H₇⁶⁺ as a centred hexagon: a lower bound from the local energy, built term by term

An electron moves around these fixed nuclei, with positions (x, y, z) in bohr:
  1: charge 1 at (0, 0, 0)
  2: charge 1 at (1, 0, 0)
  3: charge 1 at (0.5, 0.87, 0)
  4: charge 1 at (−0.5, 0.87, 0)
  5: charge 1 at (−1, 0, 0)
  6: charge 1 at (−0.5, −0.87, 0)
  7: charge 1 at (0.5, −0.87, 0)
E is the ground-state energy. In atomic units, without the constant repulsion between the nuclei, H = −∇²/2 + V, where V is the sum over the nuclei of −(charge)/(distance from the nucleus). Write Δ for ∇².
A variational calculation with many Gaussians gives E ≈ −5.9782 (computed). The task is to prove a lower bound without a basis set.

Terms that are alike share a coefficient, and are written as sums:
  Σ is over all the nuclei
  Σ_A is over nucleus 1
  Σ_B is over nuclei 2, 3, 4, 5, 6 and 7
  Σ_K is over the pairs (1, 2), (1, 3), (1, 4), (1, 5), (1, 6) and (1, 7), 1.0 apart
  Σ_L is over the pairs (2, 3), (2, 7), (3, 4), (4, 5), (5, 6) and (6, 7), 1.0 apart
  Σ_T is over the triples (1, 2, 3), (1, 2, 7), (1, 3, 4), (1, 4, 5), (1, 5, 6) and (1, 6, 7)
Inside a sum, a, b and d are the electron's distances from the first, second and third nucleus. So |∇a| = 1 and Δa = 2/a, and c = ∇a·∇b is the cosine of the angle between the directions to the two nuclei. Also r² = x² + y² + z².

The local energy of φ = exp(−S) is
  W = Hφ/φ = V + ΔS/2 − |∇S|²/2.
For any state ψ, integration by parts gives ⟨ψ|H − W|ψ⟩ = ∫|∇ψ − ψ∇φ/φ|²/2 ≥ 0, so E ≥ inf W (Barta's inequality). Here S must be finite inside the region. It may have cusps, but no kink across a surface, which would add a delta function to W. W is concave in the coefficients of S, so optimizing them is a convex problem with one constraint for each configuration, and only a few constraints are active. Adding a multiple of f to S changes W at the rate Δf/2 − ∇S·∇f. It can raise the best bound by at most its coefficient times the sum of these rates, weighted by the active constraints' Lagrange multipliers. Limits are for ε → 0⁺. Where W diverges, the constraint is that its leading coefficient is not negative, and the rates are those of that coefficient. The rates use the printed coefficients. Multipliers and optimized values are only computed. The multipliers add up to 1, apart from those where W diverges, and negligible ones are left out. “Proved” means that W ≥ the bound was verified for all configurations by interval arithmetic on boxes, with 1/r as a coordinate far away, and with each pole bounded through its coefficient. Proved bounds are rounded down, and the gaps and their percentages come from the bounds and E as printed.

Start with S = α Σ_A(a) + β Σ_B(a), a product of orbitals on all the nuclei. W's poles at the nuclei must not be negative, so α ≥ 1 and β ≥ 1. But far away all the ∇a are parallel, so |∇S|² tends to at least 49, and the best bound is only −49/2. S needs each cusp only near its own nucleus.

Each new term comes from a scan of simple ones, with additive constants sized from the variational calculation. Every candidate in turn is added, with all the coefficients roughly optimized, and one is picked by how close its bound comes to the computed E, with a penalty for a long formula. The other candidates shown are sampled afterwards, favouring those that gain, but leaving out any that beat it or nearly tie. Pairs of the candidates shown are tried too, though some may be skipped. A pair is kept only if it looks clearly better than those tried that include the term picked and have no tiny coefficient. The search also tries dropping a term that it added earlier, or changing any additive constant in it. These tries are reported only when they are adopted.

Round 1. About 120 candidates are tried for a term γf, including these:
  f = Σ_K(ln(0.5 + ab)), Δf = Σ_K(2a/(b(0.5 + ab)) + 2b/(a(0.5 + ab)) + 2c/(0.5 + ab) − a²/(0.5 + ab)² − b²/(0.5 + ab)² − 2abc/(0.5 + ab)²).
  f = Σ_L((a − b)⁴), Δf = Σ_L(8(a − b)³/a − 8(a − b)³/b + 24(1 − c)(a − b)²).
  f = Σ_K(ln(0.2 + ab)), Δf = Σ_K(2a/(b(0.2 + ab)) + 2b/(a(0.2 + ab)) + 2c/(0.2 + ab) − a²/(0.2 + ab)² − b²/(0.2 + ab)² − 2abc/(0.2 + ab)²).
  f = ln(2 Σ_A(exp(−2a)) + Σ_B(exp(−2a))).
  f = Σ_K(ln(a + b)), Δf = Σ_K(2/(a(a + b)) + 2/(b(a + b)) − 2(1 + c)/(a + b)²).
  f = Σ_K((a − b)²), Δf = Σ_K(12 − 4a/b − 4b/a − 4c).
  f = Σ_L((a − b)²), Δf = Σ_L(12 − 4a/b − 4b/a − 4c).
With all the coefficients optimized again:
  f | best γ | bound
  Σ_K(ln(0.5 + ab)) | 0.39 | −6.55
  Σ_L((a − b)⁴) | −0.16 | −7.53
  Σ_K(ln(0.2 + ab)) | 0.19 | −7.03
  ln(2 Σ_A(exp(−2a)) + Σ_B(exp(−2a))) | −0.69 | −6.08
  Σ_K(ln(a + b)) | 0.69 | −7.83
  Σ_K((a − b)²) | −0.17 | −6.52
  Σ_L((a − b)²) | −0.20 | −6.33
Keep ln(2 Σ_A(exp(−2a)) + Σ_B(exp(−2a))), so that S = α Σ_A(a) + β Σ_B(a) + γ ln(2 Σ_A(exp(−2a)) + Σ_B(exp(−2a))).
With γ = −0.67, β = 0.254 and α = 0.046, E ≥ −6.081 is proved, which leaves a gap of 0.10 to the computed E.
At the optimum, the active constraints are:
  (1) (0, 1.2, 0), 0.60 from nuclei 3 and 4: multiplier 0.54
  (2) (0.42, 0.24, 0), 0.48 from nucleus 1: multiplier 0.46
  (3) (ε, 0, 0), on nucleus 1: εW → α − 1.42γ − 1 (to three digits), multiplier 0.18

Round 2. About 90 candidates are tried for a term δf, including these:
  f = Σ_B(√(0.5 + a²)), Δf = Σ_B(3/√(0.5 + a²) − a²/((0.5 + a²)√(0.5 + a²))).
  f = Σ_K(ln(a + b)).
  f = Σ_L(1/(a + b)), Δf = Σ_L(−2/(a(a + b)²) − 2/(b(a + b)²) + 4(1 + c)/(a + b)³).
  f = Σ_A(√(2 + a²)), Δf = Σ_A(3/√(2 + a²) − a²/((2 + a²)√(2 + a²))).
  f = 1/Σ(a), for which, with m for the sum, ∇m = Σ((1)∇a), Δm = Σ(2/a) and Δf = 2|∇m|²/m³ − Δm/m².
  f = ln(Σ(1/(3 + a²))), for which, with m for the sum, ∇m = Σ((−2a/(3 + a²)²)∇a), Δm = Σ(8a²/(3 + a²)³ − 6/(3 + a²)²) and Δf = Δm/m − |∇m|²/m².
  f = Σ_K(b/(0.2 + a)), Δf = Σ_K(2/(b(0.2 + a)) − 2b/(a(0.2 + a)²) − 2c/(0.2 + a)² + 2b/(0.2 + a)³).
With all the coefficients optimized again:
  f | rates at (1), (2), (3) | weighted sum | best δ | bound
  Σ_B(√(0.5 + a²)) | −3.4, 4.3, 0 | 0.14 | 0.15 | −6.066
  Σ_K(ln(a + b)) | −6.0, 6.1, 6.0 | 0.65 | 0.0084 | −6.077
  Σ_L(1/(a + b)) | 1.74, −2.10, 0 | −0.026 | no gain (meaning under about 1% of what is left to gain)
  Σ_A(√(2 + a²)) | −0.67, 0.67, 0 | −0.054 | −0.15 | −6.074
  1/Σ(a) | 0.090, −0.11, −0.028 | −0.0070 | no gain
  ln(Σ(1/(3 + a²))) | 0.28, −0.44, 0 | −0.051 | −0.85 | −6.042
  Σ_K(b/(0.2 + a)) | 3.4, 8.4, −150 | −21 | −0.00024 | −6.077
Keep ln(Σ(1/(3 + a²))), so that S = α Σ_A(a) + β Σ_B(a) + γ ln(2 Σ_A(exp(−2a)) + Σ_B(exp(−2a))) + δ ln(Σ(1/(3 + a²))).
With δ = −0.9, γ = −0.684, β = 0.184 and α = 0.028, E ≥ −6.044 is proved, which leaves a gap of 0.066.
At the optimum, the active constraints are:
  (1) (0.46, 0.26, 0), 0.53 from nucleus 1: multiplier 0.55
  (2) (1.28, 0, 0), 0.28 from nucleus 2: multiplier 0.2
  (3) (0.1, 0, 1), 1.0 from nucleus 1: multiplier 0.19
  (4) (0, 1.2, 0), 0.60 from nuclei 3 and 4: multiplier 0.06
  (5) (ε, 0, 0), on nucleus 1: εW → α − 1.42γ − 1 (to three digits), multiplier 0.18

Round 3. About 80 candidates are tried for a term ηf, including these:
  f = Σ_L(1/(a² + b²)), Δf = Σ_L(−12/(a² + b²)² + 8a²/(a² + b²)³ + 8b²/(a² + b²)³ + 16abc/(a² + b²)³).
  f = Σ_A(1/(0.2 + a²)), Δf = Σ_A(8a²/(0.2 + a²)³ − 6/(0.2 + a²)²).
  f = ln(Σ(1/(0.3 + a)⁴)), for which, with m for the sum, ∇m = Σ((−4/(0.3 + a)⁵)∇a), Δm = Σ(20/(0.3 + a)⁶ − 8/(a(0.3 + a)⁵)) and Δf = Δm/m − |∇m|²/m².
  f = ln(Σ(1/(1 + a²))), for which, with m for the sum, ∇m = Σ((−2a/(1 + a²)²)∇a), Δm = Σ(8a²/(1 + a²)³ − 6/(1 + a²)²) and Δf = Δm/m − |∇m|²/m².
  f = Σ_K((a − b)⁴), Δf = Σ_K(8(a − b)³/a − 8(a − b)³/b + 24(1 − c)(a − b)²).
  f = z²/(0.2 + r²)², Δf = 2/(0.2 + r²)² − 28z²/(0.2 + r²)³ + 24r²z²/(0.2 + r²)⁴.
With all the coefficients optimized again:
  f | rates at (1), (2), (3), (4), (5) | weighted sum | best η | bound
  Σ_L(1/(a² + b²)) | −7.9, 6.1, 3.8, 1.2, 0 | −2.3 | −0.0013 | −6.040
  Σ_A(1/(0.2 + a²)) | 1.5, 2.1, 3.4, 2.1, 0 | 2.0 | 0.0072 | −6.035
  ln(Σ(1/(0.3 + a)⁴)) | 5.2, 0.50, 4.8, 6.8, −13 | 1.9 | 0.0029 | −6.039
  ln(Σ(1/(1 + a²))) | −0.790, 0.550, 1.25, 0.367, 0 | −0.065 | −0.043 | −6.041
  Σ_K((a − b)⁴) | −2.7, −11, 4.2, 0.25, −24 | −7.2 | −0.0048 | −6.022
  z²/(0.2 + r²)² | 4.4, 0.30, 0.54, 0.37, 0 | 2.6 | 0.0042 | −6.035
Keep Σ_K((a − b)⁴), so that S = α Σ_A(a) + β Σ_B(a) + γ ln(2 Σ_A(exp(−2a)) + Σ_B(exp(−2a))) + δ ln(Σ(1/(3 + a²))) + η Σ_K((a − b)⁴).
With η = −0.005, δ = −0.95, γ = −0.654, β = 0.19 and α = 0.01, E ≥ −6.025 is proved, which leaves a gap of 0.047.
At the optimum, the active constraints are:
  (1) (0.45, 0.01, 0), 0.45 from nucleus 1: multiplier 0.37
  (2) (0, 0, 0.9), 0.90 from nucleus 1: multiplier 0.25
  (3) (1.22, 0, 0), 0.22 from nucleus 2: multiplier 0.17
  (4) (0, 0, 0.35), 0.35 from nucleus 1: multiplier 0.13
  (5) (0, 1.16, 0), 0.58 from nuclei 3 and 4: multiplier 0.08

Round 4. About 80 candidates are tried for a term ζf, including these:
  f = ln(Σ(1/(0.3 + a))), for which, with m for the sum, ∇m = Σ((−1/(0.3 + a)²)∇a), Δm = Σ(2/(0.3 + a)³ − 2/(a(0.3 + a)²)) and Δf = Δm/m − |∇m|²/m².
  f = Σ_K(1/(0.5 + ab)), Δf = Σ_K(−2a/(b(0.5 + ab)²) − 2b/(a(0.5 + ab)²) − 2c/(0.5 + ab)² + 2a²/(0.5 + ab)³ + 2b²/(0.5 + ab)³ + 4abc/(0.5 + ab)³).
  f = ln(Σ(1/(0.3 + a)⁴)).
  f = Σ_L(1/(a² + b²)).
  f = Σ_K(a/(0.2 + b)), Δf = Σ_K(2/(a(0.2 + b)) − 2a/(b(0.2 + b)²) − 2c/(0.2 + b)² + 2a/(0.2 + b)³).
  f = Σ_K((a − b)³), Δf = Σ_K(−6a²/b + 30a + 6b²/a − 30b − 12ac + 12bc).
  f = Σ_B(1/(0.2 + a²)), Δf = Σ_B(8a²/(0.2 + a²)³ − 6/(0.2 + a²)²).
With all the coefficients optimized again:
  f | rates at (1), (2), (3), (4), (5) | weighted sum | best ζ | bound
  ln(Σ(1/(0.3 + a))) | −0.34, 0.85, 0.15, 0.076, 0.59 | 0.17 | 0.020 | −6.019
  Σ_K(1/(0.5 + ab)) | −2.9, 8.1, 4.8, −1.4, 5.5 | 2.0 | 0.0047 | −6.017
  ln(Σ(1/(0.3 + a)⁴)) | 5.4, 4.8, −6.5, 0.66, 6.8 | 2.7 | 0.0036 | −6.015
  Σ_L(1/(a² + b²)) | −3.7, 4.0, 5.9, 2.8, −0.94 | 0.92 | no gain
  Σ_K(a/(0.2 + b)) | 6.7, −2.8, −9.6, 5.6, −3.7 | 0.58 | 0.0010 | −6.022
  Σ_K((a − b)³) | 0.60, −6.7, −11, −9.0, −0.31 | −4.5 | −0.0023 | −6.017
  Σ_B(1/(0.2 + a²)) | −4.2, 6.8, −12, 5.0, 7.4 | −0.65 | −0.0015 | −6.021
Keep ln(Σ(1/(0.3 + a)⁴)), so that S = α Σ_A(a) + β Σ_B(a) + γ ln(2 Σ_A(exp(−2a)) + Σ_B(exp(−2a))) + δ ln(Σ(1/(3 + a²))) + η Σ_K((a − b)⁴) + ζ ln(Σ(1/(0.3 + a)⁴)).
With ζ = 0.0036, η = −0.004, δ = −0.78, γ = −0.673, β = 0.201 and α = 0.006, E ≥ −6.017 is proved, which leaves a gap of 0.039.
At the optimum, the active constraints are:
  (1) (0.3, 0.2, 0.7), 0.79 from nucleus 1: multiplier 0.45
  (2) (0.41, 0.2, 0.27), 0.53 from nucleus 1: multiplier 0.36
  (3) (1.16, 0, 0), 0.16 from nucleus 2: multiplier 0.12
  (4) (0, 0, 0.188), 0.19 from nucleus 1: multiplier 0.07

Round 5. About 70 candidates are tried for a term κf, including these:
  f = Σ_A(ln(2 + a²)), Δf = Σ_A(6/(2 + a²) − 4a²/(2 + a²)²).
  f = 1/Σ(a).
  f = Σ_L((a − b)²).
  f = Σ_K(b/(2 + a)), Δf = Σ_K(2/(b(2 + a)) − 2b/(a(2 + a)²) − 2c/(2 + a)² + 2b/(2 + a)³).
  f = Σ_T(ln(a + b + d)).
  f = Σ_B(ln(0.2 + a²)), Δf = Σ_B(6/(0.2 + a²) − 4a²/(0.2 + a²)²).
With all the coefficients optimized again:
  f | rates at (1), (2), (3), (4) | weighted sum | best κ | bound
  Σ_A(ln(2 + a²)) | −0.23, 0.63, −1.1, 1.2 | 0.075 | 0.040 | −6.012
  1/Σ(a) | 0.082, −0.047, 0.094, −0.20 | 0.017 | 0.14 | −6.013
  Σ_L((a − b)²) | 3.25, 2.82, −17.6, 5.80 | 0.77 | 0.0025 | −6.013
  Σ_K(b/(2 + a)) | −0.29, 0.66, 0.22, −2.8 | −0.063 | −0.020 | −6.014
  Σ_T(ln(a + b + d)) | −4.6, 2.4, −4.8, 12 | −0.94 | −0.0033 | −6.012
  Σ_B(ln(0.2 + a²)) | −5.8, 3.6, −0.036, 4.1 | −1.0 | −0.015 | −6.002
Keep Σ_B(ln(0.2 + a²)), so that S = α Σ_A(a) + β Σ_B(a) + γ ln(2 Σ_A(exp(−2a)) + Σ_B(exp(−2a))) + δ ln(Σ(1/(3 + a²))) + η Σ_K((a − b)⁴) + ζ ln(Σ(1/(0.3 + a)⁴)) + κ Σ_B(ln(0.2 + a²)).
With κ = −0.016, ζ = 0.01, η = −0.0054, δ = −0.59, γ = −0.7102, β = 0.2343 and α = −0.0066, E ≥ −6.003 is proved, which leaves a gap of 0.025.

So far, S = −0.0066 Σ_A(a) + 0.2343 Σ_B(a) − 0.7102 ln(2 Σ_A(exp(−2a)) + Σ_B(exp(−2a))) − 0.59 ln(Σ(1/(3 + a²))) − 0.0054 Σ_K((a − b)⁴) + 0.01 ln(Σ(1/(0.3 + a)⁴)) − 0.016 Σ_B(ln(0.2 + a²))
gives E ≥ −6.003. The gap is 0.41% of the binding energy, −E.

The search went further. Those steps are left out, as each gained little or was not proved, but they did lead to a better bound. The best one proved is E ≥ −6.002, which leaves a gap of 0.024, and comes from
  S = −0.006 Σ_A(a) + 0.2363 Σ_B(a) − 0.703 ln(2 Σ_A(exp(−2a)) + Σ_B(exp(−2a))) − 0.57 ln(Σ(1/(3 + a²))) − 0.007 Σ_K((a − b)⁴) + 0.01 ln(Σ(1/(0.3 + a)⁴)) − 0.015 Σ_B(ln(0.2 + a²)) − 0.0012z²/(0.2 + r²)².